12 + 2 unequal charges on the sphere S² with the Coulomb repulsion 1/r

14 classical particles lie on the unit sphere in ℝ³: 12 of kind A with charge q = 1 and 2 of kind B with charge q = 2. A pair at chord distance r has the energy qq′ times 1/r. Enclose the lowest total energy E₀.

Bounds are rounded outwards (lower ones down, upper ones up). Gaps come from the printed bounds.

With t = x·y = 1 − r²/2, two unit charges have f(t) = 1/(2 − 2t)^(1/2). The zonal polynomials of S² are P₁ = t, P₂ = (3t² − 1)/2, P₃ = (5t³ − 3t)/2, P₄ = (35t⁴ − 30t² + 3)/8, … By the addition theorem, Σ_ij z_i z_j P_k(t_ij) ≥ 0 for any weights z.

First take z = q. Then any h = Σ c_k P_k ≤ f with c₁, c₂, … ≥ 0 gives E₀ ≥ [256c₀ − 20h(1)]/2, as Σq = 16 and Σq² = 20. That is the Delsarte–Yudin problem for M = 64/5 ≈ 12.8 equal particles. If their low multipoles vanished, a particle's partners would have Σ t^j = M⟨t^j⟩ − 1, with the uniform average ⟨t^j⟩, that is −1, 3.2667, −1, 1.56, −1, 0.8286, … The best h of degree m touches f at the nodes t of their Gauss or Radau rule, with weights w, and proves 10 Σ w f. The table uses the unrounded t and w.
m | t (w) | f(t) | lower bound
1 | −0.085 (11.8) | 0.6789 | 80.11
2 | −1 (2.87), 0.210 (8.93) | 0.5000, 0.7955 | 85.37
3 | −0.634 (5.57), 0.406 (6.23) | 0.5532, 0.9178 | 87.98
4 | −1 (1.13), −0.424 (5.48), 0.471 (5.2) | 0.5000, 0.5925, 0.9725 | 88.624
5 | −0.911 (1.75), −0.360 (5.05), 0.482 (5) | 0.5115, 0.6064, 0.9821 | 88.693

A single h touches f at the same t for all pairs, whatever their charges. Instead give pairs of the kinds a and b their own h_ab = c_ab + Σ G_k[a, b] P_k ≤ f. If the matrices G_k are positive semidefinite, each multipole term T_k = ½ Σ_ij q_i q_j G_k[a_i, a_j] P_k(t_ij) is nonnegative, and E is a constant plus Σ_pairs qq′(f − h_ab) + Σ T_k. A certificate of degree 4, checked in interval arithmetic, is
h_AA = 0.84359 + 0.564 P₁ + 0.3305 P₂ + 0.1617 P₃ + 0.0516 P₄
h_AB = 0.82654 + 0.5103 P₁ + 0.2641 P₂ + 0.1057 P₃ + 0.0252 P₄
h_BB = 0.80739 + 0.4618 P₁ + 0.2111 P₂ + 0.0691 P₃ + 0.0124 P₄
The G_k pass an exact positivity test, with determinants 4.9×10⁻⁵, 2.0×10⁻⁵, 9.8×10⁻⁷, 4.8×10⁻⁶. The constant is qq′c_ab for each pair, less ½q² Σ_k G_k[a, a] for each particle:
E₀ ≥ 66 × 0.84359 + 48 × 0.82654 + 4 × 0.80739 − 6 × 1.1078 − 4 × 0.7544 = 88.91602.

Semidefinite programs give the best certificates. The middle columns are the dual optimum's nearest shell with at least 0.05 partners, as t (partners), and are uncertified.
degree | A around A | A around B | B around B | lower bound | seconds
1 | −0.051 (11) | −0.121 (12) | −0.197 (1) | 80.16 | 0.07
2 | 0.258 (8.41) | 0.154 (8.75) | 0.037 (1) | 85.48 | 0.1
4 | 0.55 (4.5) | 0.366 (6.34) | 0.155 (0.2) | 88.932 | 0.2
5 | 0.573 (4) | 0.392 (6.23) | −0.614 (1) | 89.116 | 0.2
6 | 0.568 (4.06) | 0.411 (5.9) | −0.537 (0.09) | 89.127 | 0.3
10 | 0.571 (4) | 0.405 (5.99) | −1 (0.99) | 89.131 | 0.5
18 | 0.571 (4) | 0.405 (5.99) | −1 (0.99) | 89.131 | 0.9

The best of 800 numerical descents (point group D6d) has its nearest pairs in these ranges (up to four in a row).
pairs | t (partners) | energy of all such pairs
A around A | 0.58 to 0.56 (4), −0.16 (2), −0.26 (2), −0.67 (1) | 50.826
A around B | 0.4 (6), −0.4 (6) | 36.307
B around B | −1 (1) | 2.000
So 89.131 ≤ E₀ ≤ 89.133. Relative to the correlation energy (the 28.87 saved over random positions), the gap is 1.5% with a single h of degree 5, and with matrices 31% at degree 1, 13% at 2, 0.70% at 4, 0.059% at 5, 0.021% at 6, 0.0069% at 10 and 0.0069% at 18.